How low can the lattice energy of rigid-ion GaVO₄ be, over all crystal structures?

Ions are modelled as classical hard spheres with central point charges: Ga³⁺ of radius 0.6 Å, V⁵⁺ of radius 0.45 Å and O²⁻ of radius 1.4 Å. Two ions that don't overlap have the energy Z_i Z_j/r, with r in Å, so the unit is e²/(4πε₀ Å), about 14.4 eV. The radii only define a model, which needn't reproduce a real compound. Bound E₀, the infimum of the Ewald energy per formula unit over all periodic arrangements with the composition GaVO₄, at any density and with any cell.

Bounds are rounded outwards (lower ones down, upper ones up). Gaps come from the printed bounds.

Onsager spreads each charge over its ion's surface. By Newton's theorem no pair energy changes, and the total with the self-energies Z²/(2R) is a nonnegative field energy. So E₀ ≥ −(9/0.6 + 25/0.45 + 16/1.4)/2 ≈ −(15 + 55.5556 + 11.4286)/2 ≥ −41.0. Shells of like sign may overlap, since that only lowers their repulsion. So the cations' shells can grow by δ if the anions' shrink by δ. The best δ solves 9/(0.6 + δ)² + 25/(0.45 + δ)² = 16/(1.4 − δ)², and δ = 0.63 gives E₀ ≥ −(9/1.23 + 25/1.08 + 16/0.77)/2 ≈ −(7.3171 + 23.1481 + 20.7792)/2 ≥ −25.63.

The contact distances are Ga–Ga 1.2, Ga–V 1.05, Ga–O 2, V–V 0.9, V–O 1.85, O–O 2.8, and the radius ratios are 0.43 and 0.32. Each structure type (or its antitype) below has its free parameters tuned within a range and is shrunk until ions touch. Only the nearest shells are listed.
type | O around Ga | O around V | touching, to 0.5% | volume (Å³) | E, at most
zircon (c/a = 1.05) | 4 at 2.00, 4 at 2.83 | 4 at 1.85, 4 at 3.45 | Ga–O, V–O | 80.1 | −19.16
TlAlF₄ (c/a = 1.71) | 8 at 3.13, 8 at 3.92 | 6 at 1.98, 16 at 4.43 | O–O | 106 | −17.88
The first is I4₁/amd (origin choice 1) with a = 6.734 and c/a = 1.05, Ga at (0, 0, 0), V at (0, 0, 1/2), O at (0, 0.219, 0.342).
The zircon type lies 6.47 above the better smearing bound. No shells overlap in it, so all of that is field energy.

More generally, replace each pair energy by a smooth h_ij(r) that is no larger beyond contact. If the matrix of Fourier transforms ĥ_ij(k) is positive semidefinite, the sum of h over all pairs and self-pairs is a sum of squares over k, so E₀ ≥ −[h_GaGa(0) + h_VV(0) + 4h_OO(0)]/2. A semidefinite program takes h_ij as a Gaussian-smoothed pair energy plus a polynomial in r² times a Gaussian, and interval arithmetic verifies it. Its dual is the relaxed optimum, a set of neighbour shells (uncertified, and counted only above 0.02 neighbours) that no crystal need have. Gaps are relative to the best lattice energy found.
method | O touching Ga | O touching V | h_GaGa(0), h_VV(0), h_OO(0) | lower bound | gap | seconds (per Gaussian width)
ionic radii | – | – | 15.000, 55.556, 2.857 | −41.0 | 114% | –
shifted radii | – | – | 7.317, 23.148, 5.195 | −25.63 | 34% | –
degree 3 | 3.75 | 7.55 | 5.271, 16.102, 5.397 | −21.49 | 12% | 1.2
degree 7 | 3.99 | 6.71 | 5.414, 16.518, 5.004 | −20.98 | 9.5% | 2.8
degree 15 | 3.93 | 6.66 | 5.406, 16.498, 4.991 | −20.94 | 9.3% | 5.5
degree 23 | 3.93 | 6.65 | 5.407, 16.500, 4.990 | −20.94 | 9.3% | 8.6
So −20.94 ≤ E₀ ≤ −19.16.

nearest shells | relaxed optimum | zircon type
Ga around Ga | 5.31 at 3.72, 4.22 at 4.55 | 4 at 3.80, 8 at 5.93
V around Ga | 2.63 at 3.58, 0.72 at 6.34 | 2 at 3.54, 4 at 3.80
O around Ga | 3.93 at 2.00, 13.5 at 3.90 | 4 at 2.00, 4 at 2.83
V around V | 8.06 at 3.44, 4.88 at 4.22 | 4 at 3.80, 8 at 5.93
O around V | 6.65 at 1.85, 25.2 at 3.75 | 4 at 1.85, 4 at 3.45
O around O | 12.4 at 2.80, 12.1 at 4.24 | 7 at 2.95–2.98, 2 at 3.06
Without the hard cores between like charges, the bound falls to −22.95, and the optimum has O–O pairs at 2.04.